Certified bond orders and charges of the undecapentaenyl anion in the Pariser–Parr–Pople model

The neutral parent is C₁₁H₁₃, with the SMILES [CH2]C=CC=CC=CC=CC=C. Its 11 carbons, numbered in that order, have one π orbital each, and the 10 bonds are 1–2–…–11. The Hamiltonian is H = −t Σ hᵢⱼ + U Σ nᵢ↑nᵢ↓ + Σ Vᵢⱼ(nᵢ − 1)(nⱼ − 1), where hᵢⱼ = Σσ (c†ᵢσ cⱼσ + h.c.) hops along a bond. Here t = 2.4 eV and U = 11.26 eV. The geometry is idealized as flat, with bonds of 1.4 Å and 120° angles; 1–2–3–4, 2–3–4–5, 3–4–5–6, 4–5–6–7, 5–6–7–8, 6–7–8–9, 7–8–9–10 and 8–9–10–11 are trans. The last sum has each pair of atoms once. At r Å apart, Vᵢⱼ is Ohno's form U/√(1 + (Ur/14.4)²) rounded to 0.01 eV, which at the shortest distances gives 7.59 eV at 1.40 Å, 5.25 eV at 2.425 Å and 3.67 eV at 3.704 Å.

Consider the lowest state of this finite lattice model with 12 π electrons and total spin S = Sᶻ = 0, or the equal mixture if there are several. We bound its expectation values of 12 local operators X, such as h₁₂, n₅, n₂↑n₂↓ and S₁·S₂. A bond's order is ⟨hᵢⱼ⟩/2.

Bounds are rounded outwards (lower ones down, upper ones up, after a tiny safety margin that can shift even round values). Ratios and percentages come from the printed numbers.

The Hückel levels are ±4.636, ±4.157, ±3.394, ±2.400, ±1.242 and 0 eV, so 12 free electrons close a shell below a gap of 1.242 eV. Atom by atom, the frontier orbitals are (0.41, 0, −0.41, 0, 0.41, 0, −0.41, 0, 0.41, 0, −0.41) at 0 eV and (0.39, −0.20, −0.29, 0.35, 0.11, −0.41, 0.11, 0.35, −0.29, −0.20, 0.39) at 1.242 eV. A Lanczos vector of spin 0 over 213,444 determinants shows that the lowest singlet has ⟨H⟩ ≤ −13.6618 eV, against −12.1828 eV for the best determinant found, a correlation energy of 1.4790 eV. So that singlet's ⟨X⟩ lies between the least and greatest values over all moments that obey its ceiling on ⟨H⟩, make ⟨A†B⟩ a positive semidefinite matrix, and have ⟨A†Z⟩ = 0 for Z = Σnᵢ − 12 and the total Sᶻ and S⁺. They are also invariant under spin rotations and the symmetry (1↔11, 2↔10, 3↔9, 4↔8, 5↔7). A and B run over 1, cᵢσ, nᵢ, nᵢ↑nᵢ↓, cᵢ↑cᵢ↓ and the spins Sᵢ and the families below, together with adjoints, spin-rotated images and i ↔ j.

level | added | moments | ⟨H⟩ ≥ | room under the ceiling | room/correlation energy | seconds for all X
1 | nᵢ↓cᵢ↑ on the 11 atoms | 302 | −17.8532 | 4.1914 | 283% | 4.2
2 | c†ᵢσ cⱼσ′ and cᵢσ cⱼσ′ on the 10 bonds | 617 | −15.0982 | 1.4364 | 97% | 19
3 | Sᶻᵢcⱼ↑ + S⁻ᵢcⱼ↓ on the 10 bonds; nᵢcⱼ↑ on the 10 bonds; c†ⱼ↓cᵢ↑cᵢ↓ on the 10 bonds | 1828 | −14.4324 | 0.7706 | 52% | 220
4 | stationarity conditions, ⟨[H, A†B]⟩ = 0, true of any eigenstate, for A and B of the form cᵢ↑ or nᵢ↓cᵢ↑ | 1928 | −14.4322 | 0.7704 | 52% | 230

Each end of each interval on ⟨X⟩ has its own verified certificate.

X | free electrons | level 1 | level 2 | level 3 | level 4 | symmetry-averaged trial state
h₁₂ | 1.668 | [0.16, 2.00] | [0.81, 1.92] | [1.012, 1.858] | [1.013, 1.834] | 1.611
h₂₃ | 1.049 | [−0.20, 1.91] | [0.37, 1.64] | [0.523, 1.491] | [0.543, 1.489] | 0.948
h₃₄ | 1.394 | [−0.08, 1.96] | [0.59, 1.78] | [0.795, 1.654] | [0.795, 1.640] | 1.373
h₄₅ | 1.197 | [−0.12, 1.93] | [0.51, 1.73] | [0.701, 1.568] | [0.709, 1.566] | 1.129
h₅₆ | 1.288 | [0.04, 1.42] | [0.62, 1.42] | [0.814, 1.396] | [0.814, 1.396] | 1.253
h₁₂ − h₂₃ | 0.619 | [−1.55, 2.07] | [−0.71, 1.49] | [−0.408, 1.288] | [−0.405, 1.244] | 0.663
n₂ | 1.000 | [0.38, 1.68] | [0.62, 1.43] | [0.718, 1.301] | [0.897, 1.154] | 0.981
n₅ | 1.167 | [0.39, 1.75] | [0.65, 1.53] | [0.800, 1.437] | [0.910, 1.337] | 1.187
n₂↑n₂↓ | 0.250 | [−0.01, 0.73] | [0.02, 0.49] | [0.059, 0.399] | [0.100, 0.329] | 0.188
n₅↑n₅↓ | 0.340 | [−0.01, 0.77] | [0.01, 0.57] | [0.072, 0.493] | [0.106, 0.436] | 0.317
S₁·S₂ | −0.261 | [−0.71, 0.71] | [−0.58, −0.05] | [−0.516, −0.135] | [−0.508, −0.140] | −0.369
S₂·S₃ | −0.103 | [−0.67, 0.67] | [−0.45, 0.11] | [−0.354, 0.016] | [−0.353, 0.016] | −0.119

No level proves that bond 1–2 has a higher order than 2–3, that the interaction lowers ⟨n₂↑n₂↓⟩, that the interaction lowers ⟨S₁·S₂⟩, that atom 5 has a negative π charge or that atom 2 has a positive π charge, as in the trial state. Subtracting level 4's intervals of h₁₂ and h₂₃ would give [−0.476, 1.291], 1.07 times as wide as bounding the difference itself. Stationarity narrows the intervals by 0% for h₅₆ up to 56% for n₂.

A worse trial state raises the ceiling. At level 3 the interval for h₂₃ then grows like this:

ceiling raised by | room | interval | width/√room
0 | 0.7706 | [0.523, 1.491] | 1.1
0.8 | 1.5706 | [0.283, 1.650] | 1.1
2 | 2.7706 | [0.011, 1.793] | 1.1
10 | 10.7706 | [−1.121, 2.001] | 0.95

From the first row to the third, the width goes as the room to the power 0.48, near the ½ expected if the least energy at fixed ⟨X⟩ is quadratic in ⟨X⟩.